Density-matrix conditions for a 12-site piece of the triangular lattice in the Hubbard model

The sites, with one orbital each, lie on a triangular grid:

   1       2       3
 4   5   6   7   8   9
      10  11  12

The 19 nearest-neighbour bonds are 4–5–6–7–8–9, 10–11–12, 1–4, 1–5, 2–6, 2–7, 3–8, 3–9, 5–10, 6–10, 6–11, 7–11, 7–12 and 8–12. The Hamiltonian is H = −t Σ hᵢⱼ + U Σ nᵢ↑nᵢ↓, where hᵢⱼ = Σσ (c†ᵢσ cⱼσ + h.c.) hops along a bond. Here t = 1 and U = 8, so energies are in units of t.

We bound E₀, the lowest energy of this finite lattice model with 12 electrons and any spin, by minimizing ⟨H⟩ under conditions that every two-electron density matrix obeys. The dual solutions are verified in interval arithmetic.

Bounds are rounded outwards (lower ones down, upper ones up). Gaps, gains and their percentages come from the printed numbers.

The one-electron levels are −3.687, −2.446, −1.812, −0.797, −0.624, 0.702, 1 (twice), 1.273, 1.370, 1.872 and 2.149, so 12 free electrons close a shell below a gap of 0.298. The best determinant found, which breaks spin symmetry with |n↑ − n↓| up to 0.97, gives E₀ ≤ −3.453 and a Lanczos vector of spin 0 over 853,776 determinants gives E₀ ≤ −4.573, a correlation energy of 1.120.

Averaged over spin rotations and the eight permutations of the sites that preserve H, the one- and two-electron density matrices have 1528 distinct entries, which fix ⟨H⟩ and are tied by ⟨Σnᵢ⟩ = 12 and ⟨c†c(Σnᵢ − 12)⟩ = 0. Condition D asks for ⟨A†A⟩ ≥ 0 for every combination A of products cc, which gives blocks of 78 singlet and 66 triplet pairs. Alone, it lets all 66 electron pairs take the ground state of two electrons with the one-body terms divided by 11. That energy is at least −0.5898 for a singlet and −0.5576 for a triplet, so E₀ ≥ 66×(−0.5898) = −38.9268. This puts 10.44 electrons in one orbital.

Q does the same for c†c†, and G for c†c less a constant, with 144 charge and 144 spin operators. T1 and T2 ask for ⟨A†A + AA†⟩ ≥ 0 with A made of ccc or of c†cc, in which three-electron terms cancel. Here their terms lie on at most two sites or on one of the 33 connected triples. Symmetry splits the blocks further.

conditions | largest block | seconds | E₀ ≥ | gap/correlation energy
DQ | 33 | 1.6 | −10.136 | 497%
DG | 54 | 3.5 | −6.275 | 152%
DQG | 54 | 3.8 | −6.040 | 131%
DQG + T1 | 76 | 8.3 | −5.394 | 73%
DQG + T2 terms within a bond | 54 | 5.0 | −5.867 | 116%
DQG + T2 terms on any two sites | 150 | 6.6 | −5.360 | 70%
DQG + T1 + T2 | 234 | 17 | −5.000 | 38%

The optima found violate the missing conditions by these lowest eigenvalues, for A with a unit vector of coefficients over distinct products of spin orbitals.

optimum | Q (singlet, triplet) | G (charge, spin) | T1 (spin ½, 3/2) | T2 (spin ½, 3/2)
D | −4.6, −4.6 | −13, −52 | −4.4, −3.9 | −34, −34
DQ | imposed | −0.78, −1.1 | −0.18, −0.11 | −1.0, −1.1
DG | −0.11, −0.037 | imposed | −0.093, −0.041 | −0.13, −0.092
DQG | imposed | imposed | −0.11, −0.055 | −0.14, −0.088
DQG + T1 | imposed | imposed | imposed | −0.063, −0.068

A most violated T2 operator at the DQG optimum has 1%, 70% and 29% of its weight on one, two and three sites. Of the 1.040 that T1 and T2 gain together, T1 alone brings 62% and T2 within bonds 17%. Taking one block out of DQG lowers its unrounded bound by 0.536 for G's spin block, 0.214 for Q's singlets, 0.171 for D's singlets, 0.163 for G's charge block and 0.004 for Q's triplets, and by under 0.001 for D's triplets. Some of the uncertified optimal moments compare with the symmetry-averaged trial state's as follows.

moment | DQ | DQG | all five | trial state
⟨n₁⟩ | 0.997 | 1.002 | 0.997 | 0.989
⟨n₂⟩ | 1.008 | 1.009 | 1.004 | 0.995
⟨n₅⟩ | 1.001 | 0.998 | 1.000 | 1.002
⟨n₆⟩ | 0.991 | 0.988 | 1.001 | 1.024
⟨n₁₀⟩ | 1.004 | 1.005 | 1.007 | 1.010
⟨n₁↑n₁↓⟩ | 0.024 | 0.038 | 0.034 | 0.029
⟨n₂↑n₂↓⟩ | 0.035 | 0.045 | 0.043 | 0.036
⟨n₅↑n₅↓⟩ | 0.036 | 0.049 | 0.058 | 0.050
⟨n₆↑n₆↓⟩ | 0.038 | 0.056 | 0.066 | 0.061
⟨n₁₀↑n₁₀↓⟩ | 0.036 | 0.050 | 0.052 | 0.043
⟨h₁₄⟩ | 1.044 | 0.677 | 0.670 | 0.899
⟨h₁₅⟩ | 0.620 | 0.513 | 0.428 | 0.250
⟨h₂₆⟩ | 0.885 | 0.634 | 0.611 | 0.615
⟨h₅₆⟩ | 0.594 | 0.543 | 0.579 | 0.548
⟨h₅,₁₀⟩ | 0.708 | 0.579 | 0.564 | 0.671
⟨S₁·S₄⟩ | −1.430 | −0.414 | −0.411 | −0.686
⟨S₁·S₅⟩ | −0.566 | −0.199 | −0.139 | −0.002
⟨S₂·S₆⟩ | −0.809 | −0.268 | −0.292 | −0.403
⟨S₅·S₆⟩ | −0.341 | −0.194 | −0.266 | −0.334
natural occupation 5 | 1.748 | 1.483 | 1.413 | 1.360
natural occupation 6 | 0.955 | 0.907 | 0.898 | 0.974
natural occupation 7 | 0.476 | 0.663 | 0.680 | 0.971
natural occupation 8 | 0.476 | 0.663 | 0.662 | 0.627

As the electron number N varies, the first three rungs give these lower bounds.

N | best determinant | trial spin | E₀ ≤ | DQ | DG | DQG | last gap/correlation energy
8 | −9.580 | 1 | −12.343 | −15.717 | −13.313 | −13.148 | 29%
9 | −8.605 | 1/2 | −11.544 | −15.844 | −12.897 | −12.664 | 38%
10 | −7.227 | 0 | −9.801 | −15.291 | −11.772 | −11.487 | 66%
11 | −5.637 | 1/2 | −7.632 | −13.594 | −9.635 | −9.471 | 92%
12 | −3.453 | 0 | −4.573 | −10.136 | −6.275 | −6.040 | 131%
13 | 2.760 | 1/2 | 1.425 | −3.945 | −1.788 | −0.581 | 150%
14 | 9.267 | 0 | 7.896 | 3.688 | 3.523 | 6.216 | 123%